Proving the ground-state spin of a seven-site cluster with nine bonds as a hopping varies

The seven sites have one orbital each, and the nine bonds are 1–2–3–4–5–6, 1–4, 1–5, 3–5 and 4–7. The Hamiltonian is H = −t Σ hᵢⱼ + U Σ nᵢ↑nᵢ↓, where hᵢⱼ = Σσ (c†ᵢσ cⱼσ + h.c.) hops along a bond. Here t = 1 and U = 6, so energies are in units of t.

Let H(λ) be this Hamiltonian with the hopping on 1–4, 1–5, 3–4 and 3–5 multiplied by λ. E(S) is the finite model's lowest energy with six electrons and total spin S. Which spin is lowest at each point of 0.6 ≤ λ ≤ 1.6?

Lower bounds are rounded down, intervals where the spin is proved are rounded inwards, and those that contain a crossing outwards. Percentages come from the printed intervals.

Values on a grid prove nothing in between, but each E is a minimum of functions linear in λ, and so is concave. It therefore lies above the chord through any two lower bounds, between their points, and below the straight line ⟨H(λ)⟩ of any one trial state, whose slope is that state's hopping energy on the scaled bonds per unit λ. The lower bounds below come from verified Cholesky factorizations (the numbers of multiplets are 490 for S = 0 and 588 for S = 1; 1.2 s in all), and the lines from the lowest state at each point, rounded upwards.

λ | E(0) ≥ | line above E(0) | E(1) ≥ | line above E(1) | other spins ≥
0.6 | −3.6987 | −2.6966 − 1.6699λ | −3.7837 | −2.6975 − 1.8102λ | −3.4953
0.8 | −4.1545 | −2.0603 − 2.6176λ | −4.2005 | −2.3385 − 2.3273λ | −3.9956
1 | −4.7010 | −1.8625 − 2.8384λ | −4.7037 | −2.0219 − 2.6816λ | −4.5485
1.05 | −4.8442 | −1.8136 − 2.8861λ | −4.8395 | −1.9503 − 2.7515λ | −4.6936
1.2 | −5.2870 | −1.6692 − 3.0147λ | −5.2661 | −1.7513 − 2.9288λ | −5.1427
1.6 | −6.5486 | −1.3068 − 3.276λ | −6.5073 | −1.3099 − 3.2483λ | −6.4221

The lines above E(0) from λ = 1.2 and 1.6 meet at λ ≈ 1.3869, at a height of −5.8503. The nearest rival chord, under E(1), is at −5.8461 there and clears both ends too, so S = 0 on that whole interval. Between λ = 1 and 1.05, the chord under E(0) minus the line −2.0219 − 2.6816λ above E(1) goes from 0.0025 to −0.00662, which gives S = 1 from 1 up to 1.013. Between λ = 1.05 and 1, the chord under E(1) minus the line −1.8136 − 2.8861λ above E(0) goes from 0.004505 to −0.0040, which gives S = 0 from 1.05 down to 1.024. The points were chosen one at a time, each near the middle of a long stretch that was still open. Using every interval's chords and the lines from its two ends, they decide this much:

point added | proved | share of the range left open
0.6 and 1.6 | S = 1 on (0.6, 0.68); S = 0 on (1.53, 1.6) | 85%
1 | S = 1 on (0.6, 0.72) and (0.99, 1); S = 0 on (1.45, 1.6) | 72%
1.2 | S = 1 on (0.6, 0.72) and (0.99, 1.01); S = 0 on (1.1, 1.6) | 36%
0.8 | S = 1 on (0.6, 1.01); S = 0 on (1.1, 1.6) | 9.0%
1.05 | S = 1 on (0.6, 1.013); S = 0 on (1.023, 1.6) | 1.0%

The triplet and the singlet cross somewhere in 1.013 ≤ λ ≤ 1.023. At λ = 1 their lines' slopes are −2.6816 and −2.8384, so raising λ favours the singlet.